A particle in a dodecomino with two partitions

· · A B
C D E F
G H I J
K L · ·

A to L are unit squares. Walls of zero thickness stand between B and F and between C and G. Bound the lowest eigenvalue λ of the continuum −∇² in the lettered region, with ψ = 0 on its walls. Is the five-point finite-difference eigenvalue a bound here?

Bounds are rounded outwards (lower ones down, upper ones up). Gaps and percentages come from the printed bounds.

Enlarging the region lowers λ, so the enclosing 4×4 box gives λ ≥ π²(1/16 + 1/16) ≥ 1.233. Rounding it into a disc of the same area 12 also lowers it (Faber–Krahn), so λ ≥ 2.4048²π/12 ≥ 1.514. Along a wall-to-wall chord of length ℓ, the kinetic energy is at least π²/ℓ² per unit probability. Summed over the axis-parallel chords through a point, 1/ℓ² is 1/16 + 1/9 = 25/144 in D, E, H and I; 1/16 + 1/4 = 5/16 in F, G and J; 1/9 + 1/4 = 13/36 in A and L; 1/4 + 1/4 = 1/2 in K; 1/16 + 1 = 17/16 in C; 1/4 + 1 = 5/4 in B. So λ ≥ 25π²/144 ≥ 1.713.

The inscribed 3×2 rectangle DEFHIJ gives λ ≤ 13π²/36 ≤ 3.565. A better trial state mixes the normalized ground states of three rectangles, each extended by zero: u₁ on DEFHIJ (3×2, level 3.565), u₂ on GHKL (2×2, level 4.935) and u₃ on AEI (1×3, level 10.97). Where they overlap, (∫uᵢuⱼ, ∫∇uᵢ·∇uⱼ) is (0.0593, −0.353) for u₁u₂; (0.580, 1.28) for u₁u₃. These are rounded to the safe side, and ψ = 10u₁ + 3u₂ + u₃ has ∫ψ² ≥ 125.158 and ∫|∇ψ|² ≤ 416.305, so λ ≤ 3.327.

Hersch's method gives each shared edge its own number p, and adds p∫ψ² over that edge to the energy on one side and −p∫ψ² on the other, which changes nothing in total. Each square then separates into intervals with these Robin coefficients at their ends (∞ at walls), and λ is at least the lowest square's level. The table gives each interval's two coefficients and its ground state, with rounded constants and coordinates measured within the square, and adds up the exact levels, each rounded down.

square | x ends: ground state | y ends: ground state | level ≥
A | (∞, 2.7): sin(2.41x) | (−1.9, ∞): sinh(1.80(1−y)) | 5.819 − 3.236 = 2.583
B | (−2.7, ∞): sinh(2.67(1−x)) | (∞, ∞): sin(πy) | −7.153 + 9.869 = 2.716
C | (∞, −2.7): sinh(2.67x) | (∞, ∞): sin(πy) | −7.153 + 9.869 = 2.716
D | (2.7, −0.5): sin(0.695x + 0.25) | (−0.2, ∞): sin(1.43(1−y)) | 0.483 + 2.050 = 2.533
E | (0.5, 1.1): cos(1.16x − 0.41) | (0, 1.9): cos(1.06y) | 1.353 + 1.126 = 2.479
F | (−1.1, ∞): sinh(0.553(1−x)) | (0.3, ∞): sin(1.74(1−y)) | −0.307 + 3.032 = 2.725
G | (∞, −1.3): sinh(0.978x) | (0.6, ∞): sin(1.88(1−y)) | −0.956 + 3.533 = 2.577
H | (1.3, 0.4): cos(1.17x − 0.84) | (1.2, 0.2): cos(1.04y − 0.85) | 1.365 + 1.090 = 2.455
I | (−0.4, 0.7): sin(0.135(1−x) + 0.19) | (∞, 0): sin(πy/2) | 0.018 + 2.467 = 2.485
J | (−0.7, ∞): sin(0.921(1−x)) | (∞, −0.3): sin(1.35y) | 0.847 + 1.829 = 2.676
K | (∞, −0.5): sin(1.17x) | (∞, −0.6): sin(1.05y) | 1.358 + 1.108 = 2.466
L | (0.5, ∞): sin(1.84(1−x)) | (∞, −1.2): sinh(0.790y) | 3.373 − 0.625 = 2.748

Hence λ ≥ 2.455, set by H. Subdividing tightens this. Each row below uses the optimal p on its grid for the lower bound, and Rayleigh–Ritz with piecewise biquadratic functions for the upper one. Graded parts grow as 1:3:5:… from both ends.

parts per side | numbers p | functions | lower | upper | gap/upper | time
1 | 14 | 29 | 2.518 | 2.981 | 16% | 7 ms
2 equal | 76 | 153 | 2.665 | 2.929 | 9.0% | 20 ms
4 equal | 344 | 689 | 2.766 | 2.902 | 4.7% | 40 ms
8 equal | 1456 | 2913 | 2.822 | 2.889 | 2.3% | 0.1 s
8 graded | 1456 | 2913 | 2.849 | 2.881 | 1.1% | 0.1 s
16 graded | 5984 | 11969 | 2.8685 | 2.8780 | 0.33% | 0.7 s

The certificate's 2.455 closes 64% of the gap between the chords' 1.713 and the upper bound 2.8780.

On a box, the five-point Laplacian always underestimates λ. On this region it gives, in floating point:

spacing | inner points | eigenvalue | verdict
1/2 | 29 | 3.0966 | too high
1/3 | 79 | 3.0451 | too high
1/4 | 153 | 3.0084 | too high
1/6 | 373 | 2.9666 | too high
1/8 | 689 | 2.9443 | too high
1/12 | 1609 | 2.9215 | too high
1/16 | 2913 | 2.9100 | too high
1/24 | 6673 | 2.8987 | too high

So it is not a lower bound here.